Do 4sσ and 6hσ cross in NB¹¹⁺?

An electron in ℝ³ has H = −½Δ − 7/r_A − 5/r_B in atomic units, with A and B fixed R apart. In ξ = (r_A+r_B)/R and η = (r_B−r_A)/R, the level 4sσ has axial angular momentum m = 0, 3 nodes in ξ and no node in η, and 6hσ has m = 0, no node in ξ and 5 nodes in η (the names are those of the united atom). Are their energies E(R) ever equal?

Bounds are rounded outwards (lower ones down, upper ones up). The column "apart by at least" and the percentage come from the printed bounds.

4sσ starts from charge 12's 4s as −9/2 + (105/2)R². At large R, 4sσ becomes A's n = 4 parabolic state with n₁ = 3, n₂ = 0, at −49/32. There it is about −49/32 − 5/R + 90/(7R²).
6hσ starts from charge 12's 6h as −2 − 0.03626R². The levels 1sσ, 2pσ, … differ only in η nodes and never cross. At large R the first 5 go to A's n = 1 to 3 and B's n = 1 to 2, so 6hσ ends at −49/32 on A, with n = 4 and parabolic numbers n₁ = 0, n₂ = 3. There it is about −49/32 − 5/R − 90/(7R²).
These series put 4sσ lower at small R and 6hσ lower at large R.

With E = −2p²/R², 2r_Ar_B(H−E) is the sum of X = −∂(ξ²−1)∂ + p²(ξ²−1) − 12Rξ on ξ > 1 and Y = −∂(1−η²)∂ + p²(1−η²) − 2Rη on |η| < 1. 4sσ pairs X's fourth eigenvalue α with Y's lowest β, and 6hσ the lowest with the sixth. As α + β grows with p and vanishes at the level, a level is above a trial energy exactly when its α + β > 0 there. On Laguerre and Legendre series, X and Y are diagonal plus a sum of squares. Dropping the squares beyond a cut gives exact floors under α and β, and zeroing the coefficients beyond it gives ceilings.
At R = 2 and p = 2.2, 4sσ has α ≤ −3 and β ≤ 1, so α + β ≤ −2; 6hσ has α ≥ −30 and β ≥ 32, so α + β ≥ 2. So 4sσ < −2(2.2/2)² < 6hσ.
At R = 3.5 and p = 4, 4sσ has α ≥ 3 and β ≥ 0, so α + β ≥ 3; 6hσ has α ≤ −40 and β ≤ 39, so α + β ≤ −1. So 6hσ < −2(4/3.5)² < 4sσ.
Hence they cross between 2 and 3.5. At 3.5, cuts at N Laguerre and L Legendre terms give:
N | L | 6hσ | 4sσ | apart by at least | time
5 | 7 | [−3.42, −2.73] | [−2.38, −2.37] | 0.35 | 6 ms
5 | 9 | [−2.882, −2.849] | [−2.379, −2.377] | 0.47 | 6 ms

Bisecting [2, 3.5], with cuts that enclose each level to 1/30 of their difference before rounding:
R | 4sσ | 6hσ | lower | N, L (each the larger of the two levels')
3 | [−2.47, −2.46] | [−2.58, −2.57] | 6hσ | 5, 10
2.5 | [−2.58, −2.56] | [−2.33, −2.32] | 4sσ | 5, 9
2.8 | [−2.501, −2.499] | [−2.463, −2.461] | 4sσ | 5, 10
2.9 | [−2.481, −2.479] | [−2.516, −2.514] | 6hσ | 5, 10
2.85 | [−2.4898, −2.4897] | [−2.4879, −2.4878] | 4sσ | 6, 11
2.88 | [−2.484, −2.483] | [−2.505, −2.503] | 6hσ | 6, 10
2.86 | [−2.4879, −2.4877] | [−2.4932, −2.4931] | 6hσ | 6, 11
2.855 | [−2.4888, −2.4887] | [−2.4905, −2.4904] | 6hσ | 6, 11
A crossing lies in [2.85, 2.855], a range of 0.18%. The product RE falls as R grows, by the virial theorem, so the energy there is between 2.855×(−2.4888)/2.85 ≥ −2.4932 and 2.85×(−2.4897)/2.855 ≤ −2.4853, using long cuts for 4sσ's floor at 2.855 and its ceiling at 2.85.

There, uncertified, 4sσ has kinetic energy 1.93, ⟨ξ⟩ = 1.99 and ⟨η⟩ = 0.84 in its eigenfunctions of X and Y, and 6hσ has 4.00, 1.51 and −0.04, so the slopes differ by 2.07/2.85 ≈ 0.73. Both have m = 0, yet the non-crossing rule fails, because α is a further conserved quantity: about −0.555 for 4sσ and −35.3 for 6hσ.

Since RE falls, on a stretch [x, y] the difference 4sσ − 6hσ is at least (y × 4sσ's floor at y − x × 6hσ's ceiling at x)/y:
on [5.7, 8], (5.7×3.09 − 8×2.01)/8 ≥ 0.191;
on [4.7, 5.7], (4.7×3.17 − 5.7×2.15)/5.7 ≥ 0.463;
on [3.7, 4.7], (3.7×2.94 − 4.7×2.23)/4.7 ≥ 0.0844;
on [3.5, 3.7], (3.5×2.85 − 3.7×2.35)/3.7 ≥ 0.345.
That excludes a crossing from 3.5 to 8.